Boundary terms in a cluster bound for the spinless t–V model on the comb at n = 1/3

Spinless fermions move on an infinite one-dimensional lattice with sites A and B in each cell. Each cell's bonds, with the far end's cell offset in brackets, are of two types:
  α (backbone): A–A(1), with t = 1
  β (teeth): A–B, with t = 1.5
Coordination numbers are 3 for A, and 1 for B.

  H = Σ_bonds [−t T_ij + V n_i n_j],

with T_ij = c†_i c_j + h.c. and n_i = c†_i c_i. Here V = 3. There are n = 1/3 fermions per site, or 2/3 per cell, and e is the ground-state energy per site.

Take the cluster A0 A1 B1 A2 B2 A3, with sites numbered 1 to 6 in that order. Sites are named by position, so B1 is site B of cell 1. Which equalities between the means of equivalent operators raise its lower bound on e most, starting from equal weights?

Bounds are rounded outwards (lower ones down, upper ones up). Gaps and percentages come from the printed numbers.

Averaging a ground state over the lattice's symmetries keeps its energy and gives equivalent terms equal means. So if a cluster operator h has the same total coefficient, for each type of term, as one cell of H − μ Σ n_i, then 2e − (2/3)μ = ⟨h⟩, which is at least the lowest level λ of h over all sectors of particle number. Each bound has its own best μ, and a cluster's means refer to a mixture of the lowest states of h with the right density. The cluster has the bonds α 12 24 46, β 23 45. Equal weights give
  h = −(1/3)(T_12 + T_24 + T_46) − 0.75(T_23 + T_45) + (n_1 n_2 + n_2 n_4 + n_4 n_6) + 1.5(n_2 n_3 + n_4 n_5) − μ[0.25(n_1 + n_2 + n_4 + n_6) + 0.5(n_3 + n_5)],
and e ≥ −0.7117 at μ ≈ −1.22. The largest sector has 20 states. Some of the means that should agree are (uncertified)
  T_12 0.556, T_24 0.168;
  n_1 n_2 0.003, n_2 n_4 0.140;
  n_1 0.193, n_2 0.430.

Upper bounds come from trial states. Uncorrelated sites, filled at random, have energy 1/3. A Hartree–Fock state with about equal densities on equivalent sites gives e ≤ −0.5396. Matrix-product states of bond dimension 16 and 40 give e ≤ −0.5638 and −0.5640. A gap is the distance from a lower bound to −0.5640, relative to the energy 1/3 + 0.5640 ≈ 0.8973 gained over the uncorrelated sites.

If operators F and G are equivalent in the lattice, a multiple of F − G may be added to h, and the best one forces ⟨F⟩ = ⟨G⟩. Below, operators are averaged over the permutations generated by (1 6)(2 4)(3 5). For the five types of operator whose means disagree most, among simple ones on up to three orbitals, imposing just the most violated relation gives
  T_13 − T_25, with mean 0.471: e ≥ −0.6543;
  T_12 − T_24, with mean 0.388: e ≥ −0.6892;
  n_2 T_45 − n_1 T_23, with mean 0.308: e ≥ −0.6024;
  n_2 T_56 − n_1 T_34, with mean 0.251: e ≥ −0.6455;
  n_2 − n_1, with mean 0.237: e ≥ −0.6859.
Each step below makes such trials and keeps the best, reoptimizing all coefficients. An arrow is a translation, and ~ another symmetry.
step | F | G | their sites | ⟨F⟩, ⟨G⟩ before | both after | lower bound | its rise as a share of the starting gap
1 | n_2 T_45 | n_1 T_23 | A1 A2 B2 → A0 A1 B1 | 0.310, 0.002 | 0.094 | −0.6024 | 74%
2 | T_13 | T_25 | A0 B1 → A1 B2 | 0.531, 0.276 | 0.261 | −0.5866 | 11%
3 | n_2 | n_1 | A1 → A0 | 0.314, 0.219 | 0.316 | −0.5793 | 4.9%
4 | n_2 T_46 | n_1 T_24 | A1 A2 A3 → A0 A1 A2 | 0.127, 0.102 | 0.112 | −0.5784 | 0.6%
5 | n_2 T_34 | n_2 T_13 | A1 B1 A2 ~ A1 A0 B1 | −0.005, −0.011 | −0.008 | −0.5782 | 0.1%
6 | T_24 | T_12 | A1 A2 → A0 A1 | 0.348, 0.342 | 0.345 | −0.5782 | 0%
7 | n_1 T_34 | n_2 T_56 | A0 B1 A2 → A1 B2 A3 | 0.120, 0.116 | 0.117 | −0.5781 | 0.1%

Steps 1, 2, 4, 5 and 7 bring in operators that h did not contain. Rounded to three decimals, the final certificate, at μ = −0.28, adds to h
  0.42(n_2 T_45 − n_1 T_23) + 0.381(T_13 − T_25) + 0.16(n_2 − n_1) + 0.156(n_2 T_46 − n_1 T_24) + 0.215(n_2 T_34 − n_2 T_13) + 0.053(T_24 − T_12) + 0.041(n_1 T_34 − n_2 T_56).
With 0, 1, 2, … fermions the lowest levels are about 0.00, −0.970, −0.970, −0.969, −0.925, 2.27, 6.56. The proved minimum gives e ≥ [−0.9699 − 0.28 × 2/3]/2 ≥ −0.5783. A separate certificate, not shown, has less rounded coefficients, and its own minimum over all particle numbers gives −0.5781.

Optimizing the weights of H's terms imposes 3 relations and gives −0.6132. Whole families add to that:
family | more relations | lower bound | share of that gap closed
+ T_ij | 1 | −0.5825 | 62%
+ n_k T_ij | 5 | −0.5836 | 60%
+ n_i n_j | 1 | −0.5977 | 32%
+ the families on up to two orbitals together | 2 | −0.5786 | 70%
+ the families on up to three orbitals together | 8 | −0.5780 | 72%
The single families' largest mismatches at the optimized weights are T_13 0.552 against T_25 0.273; n_2 T_56 0.232 against n_1 T_34 0.116; n_2 n_5 0.093 against n_1 n_3 0.023.
The family n_k n_i n_j, with one relation, gains next to nothing alone and has no row. The last row took <0.1 s from a warm start, and the seven chosen relations reach 99.9% of its gain over their starting point.

The gap 0.0140 of the best bound splits among the terms of H by the difference of their uncertified means:
term | coefficient per site | mean in the bound | in the best trial state | part of the gap
T_ij on α bonds | −0.5 | 0.3450 | 0.3274 | 0.0088
n_i n_j on α bonds | 1.5 | 0.0386 | 0.0376 | −0.0015
T_ij on β bonds | −0.75 | 0.6233 | 0.6163 | 0.0053
n_i n_j on β bonds | 1.5 | 0.0028 | 0.0037 | 0.0014

Result: −0.5780 ≤ e ≤ −0.5640, a gap of 1.6%. The lower bound comes from adding the families on up to three orbitals together, by a separate certificate that is not shown. The best mean-field energy found, −0.5396, is too high by 0.0244 to 0.0384.